Barta's rule for the spin-1/2 XXZ model on two tetrahedra that share an edge

The bonds ⟨ij⟩ are 1–2, 1–3, 1–4, 2–3, 2–4, 3–4, 3–5, 3–6, 4–5, 4–6, 5–6. H = Σ J [SᵢˣSⱼˣ + SᵢʸSⱼʸ + Δ SᵢᶻSⱼᶻ], in the sector whose total Sᶻ is N below its maximum. Does Barta's rule, that E₀ ≥ min Hψ/ψ for positive ψ, apply to the lowest level E₀ of the sector named? Enclose that level.
  (a) N = 2; J = 4; Δ = −1/2; even under the site swap (1 2)(3 4)(5 6), even under the site swap (1 5)(2 6)(3 4) and even under the site swap (1 6)(2 5)(3 4)
  (b) N = 2; J = 4; Δ = 1; even under the site swap (1 2)(3 4)(5 6), even under the site swap (1 5)(2 6)(3 4) and even under the site swap (1 6)(2 5)(3 4)
  (c) N = 2; J = 4 on 3–4 and 8 elsewhere; Δ = 1; even under the site swap (1 2)(3 4)(5 6), even under the site swap (1 5)(2 6)(3 4) and even under the site swap (1 6)(2 5)(3 4)
  (d) N = 2; J = 4 on 3–4, 8 on 1–2, 5–6 and 16 elsewhere; Δ = 1; even under the site swap (1 2)(3 4)(5 6), even under the site swap (1 5)(2 6)(3 4) and even under the site swap (1 6)(2 5)(3 4)

Bounds are rounded outwards (lower ones down, upper ones up). Percentages come from the rounded numbers as printed.

(a) The amplitudes (with their weights) are ψ₁ on ↓↓↑↑↑↑ (2), ψ₂ on ↓↑↓↑↑↑ (8), ψ₃ on ↓↑↑↑↓↑ (2), ψ₄ on ↓↑↑↑↑↓ (2), ψ₅ on ↑↑↓↓↑↑ (1). The weight w counts the configurations that share an amplitude, up to a sign. H is symmetric for the squared norm Σ wψ², and ⟨H⟩ = Σ wψ(Hψ)/Σ wψ². Now
  (Hψ)₁ = −(3/2)ψ₁ + 8ψ₂
  (Hψ)₂ = 2ψ₁ + (9/2)ψ₂ + 2ψ₃ + 2ψ₄ + 2ψ₅
  (Hψ)₃ = 8ψ₂ + (1/2)ψ₃ + 4ψ₄
  (Hψ)₄ = 8ψ₂ + 4ψ₃ + (1/2)ψ₄
  (Hψ)₅ = 16ψ₂ + (5/2)ψ₅
The rule needs every off-diagonal element of H to be negative or zero. Around ψ₃ → ψ₂ → ψ₄ → ψ₃ the elements are 8, 2, 4. An odd number are positive, and changing the signs of amplitudes keeps the elements' product. So they cannot all be made negative, and the rule does not apply.

For an upper bound, ψ = (7, −4, 3, 3, 8) has Hψ = (−85/2, 24, −37/2, −37/2, −44) and ⟨H⟩ = (−595 − 768 − 111 − 111 − 352)/(98 + 128 + 18 + 18 + 64) = −1937/326 ≤ −5.9417. Yet (1, 2, 2, 2, 3) goes to (29/2, 25, 25, 25, 79/2), from which the rule would give the false E₀ ≥ 25/2.

Making every off-diagonal element negative can only lower E₀, as replacing ψ by |ψ| shows, and then the rule holds. That matrix maps (5, 4, 7, 7, 6) to (−79/2, −32, −113/2, −113/2, −49), so E₀ ≥ −49/6 ≥ −8.1667. Completing squares keeps the signs:
  ⟨ψ|H + 6|ψ⟩ = (1/9)(9ψ₁ + 16ψ₂)² + (1/34)(32ψ₂ + 17ψ₅)² + (1/13)(16ψ₂ + 13ψ₃ + 8ψ₄)² + (5/273)(16ψ₂ + 21ψ₄)² + (1132/1071)ψ₂² ≥ 0,
so E₀ ≥ −6.

Hence −6 ≤ E₀ ≤ −5.9417, a gap of 1.3% of the trial energy's depth below the best unsymmetrized configuration (at −3/2). Numerically (uncertified) E₀ ≈ −5.9479, so the lower bound has 89% of the slack.

(b) Now
  (Hψ)₁ = 3ψ₁ + 8ψ₂
  (Hψ)₂ = 2ψ₁ + 3ψ₂ + 2ψ₃ + 2ψ₄ + 2ψ₅
  (Hψ)₃ = 8ψ₂ − ψ₃ + 4ψ₄
  (Hψ)₄ = 8ψ₂ + 4ψ₃ − ψ₄
  (Hψ)₅ = 16ψ₂ − 5ψ₅
Around ψ₃ → ψ₂ → ψ₄ → ψ₃ the elements are 8, 2, 4, so again the rule does not apply.

For an upper bound, ψ = (2, −3, 2, 2, 12) has Hψ = (−18, 27, −18, −18, −108) and ⟨H⟩ = (−72 − 648 − 72 − 72 − 1296)/(8 + 72 + 8 + 8 + 144) = −9. Yet (1, 1, 1, 1, 1) goes to (11, 11, 11, 11, 11), from which the rule would give the false E₀ ≥ 11.

With its off-diagonal elements made negative, H maps (3, 4, 6, 6, 12) to (−23, −42, −62, −62, −124), so E₀ ≥ −21/2 = −10.5. Better,
  ⟨ψ|H + 9|ψ⟩ = 4(4ψ₂ + ψ₅)² + (8/3)(3ψ₁ + 2ψ₂)² + 4(2ψ₂ + 2ψ₃ + ψ₄)² + (4/3)(2ψ₂ + 3ψ₄)² ≥ 0,
so E₀ ≥ −9. The bounds meet, so E₀ = −9.

(c) Now
  (Hψ)₁ = 5ψ₁ + 16ψ₂
  (Hψ)₂ = 4ψ₁ + 5ψ₂ + 4ψ₃ + 4ψ₄ + 4ψ₅
  (Hψ)₃ = 16ψ₂ − 3ψ₃ + 8ψ₄
  (Hψ)₄ = 16ψ₂ + 8ψ₃ − 3ψ₄
  (Hψ)₅ = 32ψ₂ − 11ψ₅
Around ψ₃ → ψ₂ → ψ₄ → ψ₃ the elements are 16, 4, 8, so again the rule does not apply.

For an upper bound, ψ = (2, −3, 2, 2, 12) has Hψ = (−38, 57, −38, −38, −228) and ⟨H⟩ = (−152 − 1368 − 152 − 152 − 2736)/(8 + 72 + 8 + 8 + 144) = −19. Yet (1, 1, 1, 1, 1) goes to (21, 21, 21, 21, 21), from which the rule would give the false E₀ ≥ 21.

With its off-diagonal elements made negative, H maps (3, 4, 6, 6, 12) to (−49, −88, −130, −130, −260), so E₀ ≥ −22. Better,
  ⟨ψ|H + 19|ψ⟩ = 8(4ψ₂ + ψ₅)² + (16/3)(3ψ₁ + 2ψ₂)² + 8(2ψ₂ + 2ψ₃ + ψ₄)² + (8/3)(2ψ₂ + 3ψ₄)² ≥ 0,
so E₀ ≥ −19. The bounds meet, so E₀ = −19.

(d) Now
  (Hψ)₁ = 5ψ₁ + 32ψ₂
  (Hψ)₂ = 8ψ₁ + 5ψ₂ + 8ψ₃ + 8ψ₄ + 8ψ₅
  (Hψ)₃ = 32ψ₂ − 3ψ₃ + 8ψ₄
  (Hψ)₄ = 32ψ₂ + 8ψ₃ − 3ψ₄
  (Hψ)₅ = 64ψ₂ − 27ψ₅
Around ψ₃ → ψ₂ → ψ₄ → ψ₃ the elements are 32, 8, 8, so again the rule does not apply.

For an upper bound, ψ = (2, −3, 2, 2, 12) has Hψ = (−86, 129, −86, −86, −516) and ⟨H⟩ = (−344 − 3096 − 344 − 344 − 6192)/(8 + 72 + 8 + 8 + 144) = −43. Yet (1, 1, 1, 1, 1) goes to (37, 37, 37, 37, 37), from which the rule would give the false E₀ ≥ 37.

With its off-diagonal elements made negative, H maps (2, 3, 3, 3, 11) to (−86, −137, −129, −129, −489), so E₀ ≥ −137/3 ≥ −45.6667. Better,
  ⟨ψ|H + 43|ψ⟩ = 16(4ψ₂ + ψ₅)² + (32/3)(3ψ₁ + 2ψ₂)² + (16/3)(4ψ₂ + 3ψ₃ + 3ψ₄)² + 32(ψ₃ − ψ₄)² ≥ 0,
so E₀ ≥ −43. The bounds meet, so E₀ = −43.